TE gap above band 5 of a hexagonal photonic crystal of round holes, with plane group p6mm

Light in the plane of an infinite crystal obeys −∇·(∇H/ε) = (2πν)² H, for the field perpendicular to the plane, where ν is 1 over the vacuum wavelength. The cell is spanned by two unit vectors 120° apart. With centres in fractional coordinates, ε = 1 in discs of radius 0.27 centred at (1/3, 2/3) and (2/3, 1/3); and ε = 12 elsewhere. Bound max ν₅(k) and min ν₆(k) over the Brillouin zone.

Bounds, including that on |k|, are rounded outwards (lower ones down, upper ones up). So are the percentages that bound gap/midgap, which come from the printed bounds on ν.

Wave vectors are listed in the reciprocal basis, so exp(2πi G·r) is periodic for integers G = (h, j), and |G|² = (4/3)[h² + hj + j²]. The discs fill f = 2×π×0.27²/(√3/2) ≈ 0.5289 of the cell. So 1/ε has mean 0.5682 and Fourier coefficients (11/12) × f F S, where F = 2J₁(x)/x at x = 2π|G| × radius, and S is the mean of exp(−2πi G·r) over the centres. These are the first few, with each entry calculated from unrounded values:

G | G² | x | F | S | coefficient
(1, 0) | 4/3 | 1.96 | 0.591 | −0.5 | −0.1433
(1, 1) | 4 | 3.39 | 0.107 | 1 | 0.0521
(2, 0) | 16/3 | 3.92 | −0.017 | −0.5 | 0.0042
(2, 1) | 28/3 | 5.18 | −0.132 | −0.5 | 0.0320
(3, 0) | 12 | 5.88 | −0.102 | 1 | −0.0493
(2, 2) | 16 | 6.79 | −0.020 | 1 | −0.0099
(3, 1) | 52/3 | 7.06 | 0.004 | −0.5 | −0.0010

Write [g] for a function's matrix in the kept plane waves. Ritz's method, with [1/ε], gives upper bounds. By Cauchy–Schwarz, multiplication by a positive g is at least the operator that is [1/g]⁻¹ on those waves and 0 on the rest. Apply that to g = 1/ε − 1/c, with a constant c > 12. The omitted waves then decouple and see ε = c. So replacing [1/ε] by 1/c + [1/g]⁻¹ gives lower bounds, so long as each omitted wave has |k + G|² ≥ cν².

Symmetry and time reversal leave 1/12 of the zone, a triangle with corners Γ = (0, 0), M = (1/2, 0) and K = (1/3, 1/3). There |k| ≤ 0.667, so c = (least omitted |G| − 0.667)²/0.74², rounded down, serves up to ν = 0.74. The usual inverse rule, [ε]⁻¹, is the limit c → ∞, which has no such guarantee. Where a coarse search puts the edges:

waves | next G² | c | ν₅ at M | ν₆ at Γ | ν₆ by the inverse rule | time
19 | 28/3 | 10.4 | ≤ 0.787, no lower bound | ≤ 0.844, no lower bound | 0.655 | 2 ms
61 | 76/3 | 34.8 | [0.562, 0.626] | [0.641, 0.721] | 0.652 | 6 ms
199 | 76 | 118 | [0.568, 0.600] | [0.652, 0.689] | 0.654 | 34 ms
595 | 676/3 | 375 | [0.569, 0.587] | [0.655, 0.675] | 0.656 | 0.4 s

With 595 waves, the symmetry points and corners have:

k | vacuum ν² | ν₅ | ν₆
Γ | 0, 4/3 (×6) | [0.516, 0.599] | [0.655, 0.675]
M | 1/3 (×2), 1 (×2), 7/3 (×4) | [0.569, 0.587] | [0.672, 0.693]
K | 4/9 (×3), 16/9 (×3) | [0.548, 0.569] | [0.694, 0.712]

The quadratic form is convex in k. So on a triangle, the top Ritz value in the centre's five lowest states is greatest at a corner, and bounds ν₅ from above. Five triangles give ν₅ ≤ 0.615:

corners | its ν there
Γ, (1/8, 0), (1/12, 1/12) | 0.615, 0.578, 0.574
(1/12, 1/12), (1/4, 0), (1/6, 1/6) | 0.575, 0.566, 0.552
(1/8, 0), (1/4, 0), (1/12, 1/12) | 0.576, 0.562, 0.575
(1/6, 1/6), M, K | 0.568, 0.605, 0.593
(1/4, 0), M, (1/6, 1/6) | 0.565, 0.610, 0.566

For ν₆, take the lower-bound form, replace it by its tangent in k at the centre, and add a large penalty, of rank five, on its own five lowest states there. The least eigenvalue is then at most ν₆², and concave in k, so it's least at a corner. Five triangles give ν₆ ≥ 0.647:

corners | its ν there
Γ, (1/8, 0), (1/12, 1/12) | 0.647, 0.656, 0.657
(1/12, 1/12), (1/4, 0), (1/6, 1/6) | 0.656, 0.659, 0.663
(1/8, 0), (1/4, 0), (1/12, 1/12) | 0.656, 0.661, 0.655
(1/6, 1/6), M, K | 0.657, 0.659, 0.674
(1/4, 0), M, (1/6, 1/6) | 0.660, 0.664, 0.659

Now bisect the worst cell repeatedly, each half keeping its parent's bound if that is better.

triangles | max ν₅ ≤ | min ν₆ ≥ | gap/midgap ≥ | time
1 + 1 | 0.697 | 0.580 | not proved | 0.3 s
5 + 5 | 0.615 | 0.647 | 5.0% | 1.6 s
20 + 20 | 0.599 | 0.655 | 8.9% | 6.6 s

So 0.599 < ν < 0.655 has no TE mode. Conversely ν₅ ≥ 0.569 at M and ν₆ ≤ 0.675 at Γ, which encloses both edges and limits the ratio to 17.1%. Before rounding, the cutoff's uncertainty in those two levels makes up 76% of the enclosures' combined width. The Ritz states of ν₅ at Γ and ν₆ at Γ hold 54% and 76% of their electric energy where ε = 12.

With 301 waves and other sizes:

radius | max ν₅ | min ν₆
0.225 | [0.513, 0.527] | [0.565, 0.590]
0.255 | [0.547, 0.567] | [0.623, 0.650]
0.285 | [0.634, 0.718] | [0.686, 0.717]